Superlattice of three kinds of layer, with ε₁, ε₂, ε₃, ε₄, ε₅, ε₆, ε₇, ε₈ and ε₉

An infinite stack has layers of kinds A, B and C. A bracket is 1 if the layers that end at i match it, forwards or backwards, and 0 otherwise, where a dot matches any layer. The energy is the sum over i of w = ε₁[B] + ε₂[C] + ε₃[AB] + ε₄[AC] + ε₅[BC] + ε₆[ABA] + ε₇[ACB] + ε₈[B.B] + ε₉[B.C]. Bound the least energy per layer, E₀, over all sequences, for (ε₁, ε₂, ε₃, ε₄, ε₅, ε₆, ε₇, ε₈, ε₉) = (−1, −1, −1, −1, 2, 2, 1, 1, −1), (−2, 2, 1, 2, 2, 1, 2, 2, 1) and (−1, −1, 2, −2, −1, 1, 2, 2, −2).

A sequence is a walk v → v′ on 9 states, the last two symbols, and w(x) is the cost of appending x. For any function u, u(v′) − u(v) telescopes, so E₀ ≥ min [w + u(v′) − u(v)] over all steps. Any cycle's mean cost is an upper bound, and the best u reaches the minimum mean cycle.

For (−1, −1, −1, −1, 2, 2, 1, 1, −1), no step is cheaper than appending C to BA, so E₀ ≥ −1 − 1 − 1 = −3. Let fₖ(v) = min [w + fₖ₋₁(v′)], with f₀ = 0, be the least cost of k steps from v.

v | w(A) | w(B) | w(C) | f₁ | f₂ | f₃ | f₄ | f₅
AA | 0 | −2 | −2 | −2 | −3 | −6 | −7 | −9
AB | 1 | −1 | 1 | −1 | −2 | −5 | −6 | −9
AC | −1 | 2 | −1 | −1 | −4 | −5 | −7 | −9
BA | 0 | −1 | −3 | −3 | −4 | −7 | −8 | −10
BB | −1 | 0 | 0 | −1 | −4 | −5 | −8 | −9
BC | 0 | 2 | −2 | −2 | −3 | −6 | −7 | −9
CA | 0 | −3 | −2 | −3 | −4 | −6 | −8 | −9
CB | −1 | −2 | 1 | −2 | −4 | −6 | −8 | −10
CC | −1 | 0 | −1 | −1 | −4 | −5 | −7 | −9

Cutting the walk into free pieces of k steps gives E₀ ≥ min fₖ/k = −3, −2, −7/3, −2, −2. Karp's algorithm finds the cycle (ABBAC), which gives E₀ ≤ −9/5, leaving gaps of 36%, 6.1%, 16%, 6.1%, 6.1%. Gaps are relative to the full range of the energy per layer, from the minimum to the maximum mean cycle, 33/10. Take u = min [fₖ + (9/5)k] over k = 0 to 5. Then no excess Δ = w + u(v′) − u(v) + 9/5 is negative:

v | u | Δ(A) | Δ(B) | Δ(C)
AA | −3/5 | 9/5 | 2/5 | 0
AB | 0 | 6/5 | 0 | 11/5
AC | −2/5 | 0 | 16/5 | 4/5
BA | −8/5 | 14/5 | 12/5 | 0
BB | −4/5 | 0 | 9/5 | 2
BC | −3/5 | 6/5 | 17/5 | 0
CA | −6/5 | 12/5 | 0 | 3/5
CB | −1 | 1/5 | 0 | 16/5
CC | −2/5 | 0 | 6/5 | 4/5

Δ vanishes along AC → CA → AB → BB → BA → AC, which repeats (ABBAC), so E₀ = (2ε₁ + ε₂ + 2ε₃ + 2ε₄ + 2ε₉)/5 = −9/5. No other cycle ties. A cheapest fault, …(ABBAC) AC (ABBAC)…, pays 3/5 on CA → AC. Now vary ε₇ alone. As E₀ is concave, certificates at the crossings and limits (not shown) prove the whole table.

a ground state | E₀ | range
(ACBC) | (2ε₇ − 1)/4 | ε₇ ≤ −11/2
(ACBBC) | (2ε₇ − 4)/5 | −11/2 ≤ ε₇ ≤ −3
(ABBC) | (ε₇ − 5)/4 | −3 ≤ ε₇ ≤ −11/5
(ABBAC) | −9/5 | ε₇ ≥ −11/5

For (−2, 2, 1, 2, 2, 1, 2, 2, 1), no step is cheaper than appending B to AB, so E₀ ≥ −2.

v | w(A) | w(B) | w(C) | f₁ | f₂ | f₃ | f₄
AA | 0 | −1 | 4 | −1 | −3 | −3 | −3
AB | 2 | −2 | 4 | −2 | −2 | −2 | −2
AC | 2 | 2 | 2 | 2 | 1 | 0 | −1
BA | 0 | 1 | 5 | 0 | −1 | −3 | −3
BB | 1 | 0 | 5 | 0 | 0 | 0 | −2
BC | 4 | 2 | 3 | 2 | 1 | 1 | 1
CA | 0 | 0 | 4 | 0 | −2 | −3 | −3
CB | 1 | −1 | 4 | −1 | −1 | −1 | −2
CC | 2 | 1 | 2 | 1 | 0 | 0 | −1

So E₀ ≥ min fₖ/k = −2, −3/2, −1, −3/4. Karp's algorithm finds the cycle (AABB), which gives E₀ ≤ −1/2, leaving gaps of 38%, 25%, 13%, 6.3%. Gaps are relative to the full range, 4. Take u = min [fₖ + (1/2)k] over k = 0 to 4. Then no excess Δ = w + u(v′) − u(v) + 1/2 is negative:

v | u | Δ(A) | Δ(B) | Δ(C)
AA | −2 | 1/2 | 0 | 13/2
AB | −3/2 | 5/2 | 0 | 6
AC | 0 | 1 | 2 | 5/2
BA | −3/2 | 0 | 3/2 | 7
BB | 0 | 0 | 1/2 | 11/2
BC | 0 | 3 | 2 | 7/2
CA | −3/2 | 0 | 1/2 | 6
CB | −1/2 | 1/2 | 0 | 5
CC | 0 | 1 | 1 | 5/2

Δ vanishes along BB → BA → AA → AB → BB, which repeats (AABB), so E₀ = (ε₁ + ε₃)/2 = −1/2. No other cycle ties. A cheapest fault, …(AABB) B (AABB)…, pays 1/2 on BB → BB. Now vary ε₆ alone.

a ground state | E₀ | range
(AB) | (2 + ε₆)/2 | ε₆ ≤ −6
(AAB) | ε₆/3 | −6 ≤ ε₆ ≤ −3/2
(AABB) | −1/2 | ε₆ ≥ −3/2

For (−1, −1, 2, −2, −1, 1, 2, 2, −2), no step is cheaper than appending C to BA, so E₀ ≥ −1 − 2 − 2 = −5.

v | w(A) | w(B) | w(C) | f₁ | f₂ | f₃ | f₄
AA | 0 | 1 | −3 | −3 | −5 | −8 | −11
AB | 3 | −1 | −2 | −2 | −5 | −9 | −12
AC | −2 | 0 | −1 | −2 | −5 | −8 | −12
BA | 0 | 3 | −5 | −5 | −7 | −10 | −13
BB | 2 | 1 | −4 | −4 | −7 | −11 | −14
BC | 0 | 0 | −3 | −3 | −7 | −10 | −14
CA | 0 | −1 | −3 | −3 | −5 | −8 | −11
CB | 2 | −3 | −2 | −3 | −7 | −10 | −14
CC | −2 | −4 | −1 | −4 | −7 | −11 | −14

So E₀ ≥ min fₖ/k = −5, −7/2, −11/3, −7/2. Karp's algorithm finds the cycle (BBCC), which gives E₀ ≤ −7/2, leaving gaps of 23%, 0, 2.6%, 0. Gaps are relative to the full range, 13/2. Take u = min [fₖ + (7/2)k] over k = 0 to 4. Then no excess Δ = w + u(v′) − u(v) + 7/2 is negative:

v | u | Δ(A) | Δ(B) | Δ(C)
AA | 0 | 7/2 | 9/2 | 1/2
AB | 0 | 5 | 2 | 3/2
AC | 0 | 3/2 | 7/2 | 2
BA | −3/2 | 5 | 8 | 0
BB | −1/2 | 9/2 | 9/2 | 0
BC | 0 | 7/2 | 7/2 | 0
CA | 0 | 7/2 | 5/2 | 1/2
CB | 0 | 4 | 0 | 3/2
CC | −1/2 | 2 | 0 | 5/2

Δ vanishes along CC → CB → BB → BC → CC, which repeats (BBCC), so E₀ = (ε₁ + ε₂ + ε₅ + 2ε₉)/2 = −7/2. No other cycle ties. A cheapest fault, …(BBCC) BCC (BBCC)…, pays 3/2 on CB → BC. Now vary ε₅ alone.

a ground state | E₀ | range
(BC) | ε₅ | ε₅ ≤ −7
(BCC) | (2ε₅ − 7)/3 | −7 ≤ ε₅ ≤ −4
(BBCC) | (ε₅ − 6)/2 | −4 ≤ ε₅ ≤ 1
(AC) | −5/2 | ε₅ ≥ 1